Weighted cluster bounds for the t–Jz model on a chain with hexagons and four sites per cell at n = 5/8

Spin-½ electrons move on an infinite one-dimensional lattice with sites A, B, C and D in each cell, and the operators c are projected so that no site is doubly occupied. Each cell's bonds, with the far end's cell offset in brackets, are of four types:
  α: A–B
  β: B–C
  γ: C–D
  δ: A–C(1), C–A(1)
Coordination numbers are 3 for A, 2 for B, 4 for C, and 1 for D.

  H = Σ_bonds [−t T_ij + Jz(Sᶻ_i Sᶻ_j − (1/4) n_i n_j)],

with T_ij = Σ_σ (c†_iσ c_jσ + h.c.), n_i = n_i↑ + n_i↓ and S_i the spin at i. Here t = 1 and Jz = 1.5. There are n = 5/8 electrons per site, or 5/2 per cell, with any magnetization, and e is the ground-state energy per site. How well do clusters of 2 to 10 sites bound e from below?

Bounds are rounded outwards (lower ones down, upper ones up), and levels are rounded down unless marked “about”. Unless stated otherwise, gaps and percentages come from the printed numbers.

Single bonds. Sharing each site's terms equally among its bonds writes H − μ Σ n_i, with μ = 0.5, as a sum of two-site operators h.
  α, 1 per cell (1 = A, 2 = B): h = −T_12 + 1.5 Sᶻ_1 Sᶻ_2 − 0.375 n_1 n_2 − (1/6) n_1 − 0.25 n_2. With N = 0 to 2 electrons the lowest levels are 0, −5/24 − (1/24)√577 ≥ −1.2093 and −7/6.
  β, 1 per cell (1 = B, 2 = C): h = −T_12 + 1.5 Sᶻ_1 Sᶻ_2 − 0.375 n_1 n_2 − 0.25 n_1 − 0.125 n_2. The levels are 0, −0.1875 − 0.0625√257 ≥ −1.1895 and −1.125.
  γ, 1 per cell (1 = C, 2 = D): h = −T_12 + 1.5 Sᶻ_1 Sᶻ_2 − 0.375 n_1 n_2 − 0.125 n_1 − 0.5 n_2. The levels are 0, −0.3125 − 0.0625√265 ≥ −1.3300 and −1.375.
  δ, 2 per cell (1 = A, 2 = C): h = −T_12 + 1.5 Sᶻ_1 Sᶻ_2 − 0.375 n_1 n_2 − (1/6) n_1 − 0.125 n_2. The levels are 0, −7/48 − (1/48)√2305 ≥ −1.1461 and −25/24.
A cell has ⟨Σ n_i⟩ = 2.5, so e ≥ [−1.2093 − 1.1895 − 1.375 + 2 × (−1.1461) + 0.5 × 2.5]/4 = −1.2040.

Upper bounds come from trial states. Uncorrelated sites, filled at random, have energy −375/2048. A Fermi sea with one fixed spin direction on each site in a quadrupled cell (hardly any net spin, densities that differ by up to 0.73 on equivalent sites) gives e ≤ −0.7733. Matrix-product states of bond dimension 16, 40 and 100 give e ≤ −0.8572, −0.8671 and −0.8695. Large domains of trial states with densities 1/2 and 3/4 give e ≤ −0.8779. A gap is the distance from a lower bound to −0.8779, relative to the energy −375/2048 + 0.8779 ≈ 0.6948 gained over the uncorrelated sites.

Anderson's clusters. Averaging a ground state over the lattice's symmetries keeps its energy and gives equivalent terms equal means. So if a cluster operator h has the same total coefficient, for each type of term, as one cell of H − μ Σ n_i, then 4e − 2.5μ = ⟨h⟩, which is at least the lowest level λ of h over all sectors of particle number and Sᶻ. Each bound has its own best μ, and a cluster's means refer to a mixture of the lowest states of h with the right density. Several clusters (I, II, …) may share h, and then their λ add. In equal sharing, each of them counts once for every symmetric copy that it has per cell. The table gives the lower bound on e when each total is shared equally, and when the shares are optimized. Sites are named by position, so B1 is site B of cell 1.
row | sites | shape | bonds | largest sector | equal weights | optimized | gap | seconds
(a) | A0 B0 C0; A0 C1 D1 | path; path | 1α 1β; 1γ 1δ | 6 | −1.1304 | −1.1239 | 35% | <0.1
(b) | A0 B0 C0 D0; A0 B0 C0 A1 | path; path | 1α 1β 1γ; 1α 1β 1δ | 12 | −1.1088 | −1.1053 | 33% | 0.2
(c) | A0 B0 C0 D0; C0 A1 B1 C2 | path; star | 1α 1β 1γ; 1α 2δ | 12 | −1.0576 | −1.0351 | 23% | 0.2
(d) | A0 B0 C0 D0 A1 | tree | 1α 1β 1γ 1δ | 30 | −1.0347 | −1.0343 | 23% | 0.1
(e) | A0 B0 C0 D0 A1 B1 | tree | 2α 1β 1γ 1δ | 90 | −0.9995 | −0.9941 | 17% | 0.2
(f) | A0 A1 B1 C1 D1 A2 | tree | 1α 1β 1γ 2δ | 90 | −0.9523 | −0.9501 | 10% | 0.2
(g) | A0 B0 C0 D0 A1 B1 C1 | 6-ring, one dangling site | 2α 2β 1γ 2δ | 210 | −1.0128 | −0.9897 | 16% | 0.7
(h) | A0 B1 C1 D1 A2 B2 C3 | tree | 1α 1β 1γ 3δ | 210 | −0.9706 | −0.9351 | 8.2% | 1
(i) | A0 B0 C0 D0 A1 B1 C1 D1 | 6-ring, two dangling sites | 2α 2β 2γ 2δ | 560 | −0.9779 | −0.9779 | 14% | 0.7
(j) | A0 A1 B1 C1 D1 A2 B2 C3 | tree | 2α 1β 1γ 3δ | 560 | −0.9589 | −0.9271 | 7.1% | 3
(k) | A0 B0 C0 D0 A1 B1 C1 D1 A2 | 6-ring, three dangling sites | 2α 2β 2γ 3δ | 1680 | −0.9440 | −0.9294 | 7.4% | 8
(l) | A0 B0 C0 A1 B1 C1 D1 A2 C2 | 6-ring, three dangling sites | 2α 2β 1γ 4δ | 1680 | −0.9592 | −0.9276 | 7.2% | 8
(m) | A0 B0 C0 A1 B1 C1 D1 A2 B2 C2 | two 6-rings, one dangling site | 3α 3β 1γ 4δ | 4200 | −0.9559 | −0.9197 | 6.0% | 23
With equal weights (g), (h), (i), (j), (l) and (m) each lose to some smaller cluster. Optimized, (h) with 7 sites beats every equal-weight row. At equal size, optimized (h) beats (g) and (j) beats (i) despite having fewer bonds.

Number the sites as listed, from 1. Row (a) has bonds α 12, β 23 in I and γ 23, δ 12 in II. Its optimized weights, at μ = −0.676, round to
  h on I = −T_12 − T_23 + 1.5 Sᶻ_1 Sᶻ_2 + 1.5 Sᶻ_2 Sᶻ_3 − 0.375 n_1 n_2 − 0.375 n_2 n_3 + 0.361 n_1 + 0.676 n_2 + 0.412 n_3.
  h on II = −T_23 − 2 T_12 + 1.5 Sᶻ_2 Sᶻ_3 + 3 Sᶻ_1 Sᶻ_2 − 0.375 n_2 n_3 − 0.75 n_1 n_2 + 0.315 n_1 + 0.264 n_2 + 0.676 n_3.
With 0, 1, 2, … electrons the lowest levels are about 0.00, −0.891, −0.890, −0.05 on I; 0.00, −1.915, −1.915, −1.00 on II. The proved minima give e ≥ [−0.8907 − 1.9154 − 0.676 × 2.5]/4 ≥ −1.1241. A separate certificate, not shown, has less rounded coefficients, and its own minima over all particle numbers give −1.1239.

Row (e) has bonds α 12 56, β 23, γ 34, δ 35. Its optimized weights, at μ = −0.25, round to
  h = −0.43 T_12 − 0.57 T_56 − T_23 − T_34 − 2 T_35 + 0.75 Sᶻ_1 Sᶻ_2 + 0.75 Sᶻ_5 Sᶻ_6 + 1.5 Sᶻ_2 Sᶻ_3 + 1.5 Sᶻ_3 Sᶻ_4 + 3 Sᶻ_3 Sᶻ_5 − 0.38 n_1 n_2 + 0.005 n_5 n_6 − 0.375 n_2 n_3 − 0.375 n_3 n_4 − 0.75 n_3 n_5 + 0.27 n_1 − 0.02 n_5 + 0.28 n_2 − 0.03 n_6 + 0.25 n_3 + 0.25 n_4.
The levels are about 0.00, −2.35, −3.15, −3.353, −3.351, −3.27, −2.75. The proved minimum gives e ≥ [−3.3535 − 0.25 × 2.5]/4 ≥ −0.9947. A separate certificate with less rounded coefficients gives −0.9941.

Row (f) has bonds α 23, β 34, γ 45, δ 14 46. Its optimized weights, at μ = −0.03, round to
  h = −T_23 − T_34 − T_45 − 2(T_14 + T_46)/2 + 1.5 Sᶻ_2 Sᶻ_3 + 1.5 Sᶻ_3 Sᶻ_4 + 1.5 Sᶻ_4 Sᶻ_5 + 3(Sᶻ_1 Sᶻ_4 + Sᶻ_4 Sᶻ_6)/2 − 0.375 n_2 n_3 − 0.375 n_3 n_4 − 0.375 n_4 n_5 − 0.75(n_1 n_4 + n_4 n_6)/2 + 0.19(n_1 + n_6)/2 − 0.16 n_2 + 0.03 n_3 + 0.03 n_4 + 0.03 n_5.
The levels are about 0.00, −2.04, −3.24, −3.724, −3.710, −3.726, −3.63. The proved minimum gives e ≥ [−3.7264 − 0.03 × 2.5]/4 ≥ −0.9504. A separate certificate with less rounded coefficients gives −0.9501.

Row (h) has bonds α 56, β 23, γ 34, δ 13 35 57. In its certificate, at μ = −0.06, h is the sum over rows of the coefficient times the average of the operators.
operators | equal share | mean at equal shares (uncertified) | optimized coefficient, rounded
T_ij on δ bonds, total −2:
  T_13 | 1/3 | 0.46 | −0.64
  T_35 | 1/3 | 0.24 | −1.08
  T_57 | 1/3 | 0.61 | −0.28
Sᶻ_i Sᶻ_j on δ bonds, total 3:
  Sᶻ_1 Sᶻ_3 | 1/3 | −0.05 | 0.87
  Sᶻ_3 Sᶻ_5 | 1/3 | −0.03 | 1.85
  Sᶻ_5 Sᶻ_7 | 1/3 | −0.09 | 0.28
n_i n_j on δ bonds, total −0.75:
  n_1 n_3 | 1/3 | 0.36 | 0.27
  n_3 n_5 | 1/3 | 0.41 | −0.44
  n_5 n_7 | 1/3 | 0.38 | −0.58
n_i on A, total 0.06:
  n_1 | 1/2 | 0.62 | −0.31
  n_5 | 1/2 | 0.65 | 0.37
n_i on B, total 0.06:
  n_2 | 1/2 | 0.61 | 0.06
  n_6 | 1/2 | 0.64 | 0
n_i on C, total 0.06:
  n_3 | 1/2 | 0.64 | −0.33
  n_7 | 1/2 | 0.72 | 0.39
The terms that leave no choice add −T_56 − T_23 − T_34 + 1.5 Sᶻ_5 Sᶻ_6 − 0.375 n_5 n_6 + 1.5 Sᶻ_2 Sᶻ_3 − 0.375 n_2 n_3 + 1.5 Sᶻ_3 Sᶻ_4 − 0.375 n_3 n_4 + 0.06 n_4.
The levels are about 0.00, −2.09, −3.17, −3.575, −3.594, −3.593, −3.566, −3.51. The proved minimum gives e ≥ [−3.5937 − 0.06 × 2.5]/4 ≥ −0.9360. A separate certificate with less rounded coefficients gives −0.9351. Equal weights let ⟨T_57⟩ exceed ⟨T_35⟩ by 0.37, and the optimum brings both to about 0.40.

Reweighting (h) gains 0.0355, or 38% of its gap at equal weights. By the unrounded bounds of separate runs, reweighting only T_ij gives 52% of that gain, only Sᶻ_i Sᶻ_j gives 23%, only n_i gives 4% and only n_i n_j gives 2%. Reweighting all but T_ij gives 83%, all but Sᶻ_i Sᶻ_j gives 90%, all but n_i gives 94% and all but n_i n_j gives 97%.

The gap 0.0572 of (h) splits among the terms of H by the difference of their uncertified means:
term | coefficient per site | mean in the bound | in the best trial state | part of the gap
T_ij on α bonds | −0.25 | 0.7145 | 0.6692 | 0.0113
T_ij on β bonds | −0.25 | 0.5216 | 0.4638 | 0.0145
T_ij on γ bonds | −0.25 | 0.5352 | 0.4598 | 0.0189
T_ij on δ bonds | −0.5 | 0.4021 | 0.2966 | 0.0528
Sᶻ_i Sᶻ_j on α bonds | 0.375 | −0.0582 | −0.0618 | −0.0014
n_i n_j on α bonds | −3/32 | 0.2595 | 0.2647 | −0.0005
Sᶻ_i Sᶻ_j on β bonds | 0.375 | −0.0748 | −0.0804 | −0.0021
n_i n_j on β bonds | −3/32 | 0.3557 | 0.3503 | 0.0005
Sᶻ_i Sᶻ_j on γ bonds | 0.375 | −0.0727 | −0.0840 | −0.0042
n_i n_j on γ bonds | −3/32 | 0.3402 | 0.3666 | −0.0025
Sᶻ_i Sᶻ_j on δ bonds | 0.75 | −0.0635 | −0.0889 | −0.0191
n_i n_j on δ bonds | −0.1875 | 0.4104 | 0.4693 | −0.0110

Result: −0.9197 ≤ e ≤ −0.8779, a gap of 6.0%. The lower bound comes from row (m), by a separate certificate that is not shown. The best single-domain mean-field energy found, −0.7733, is too high by 0.1046 to 0.1464.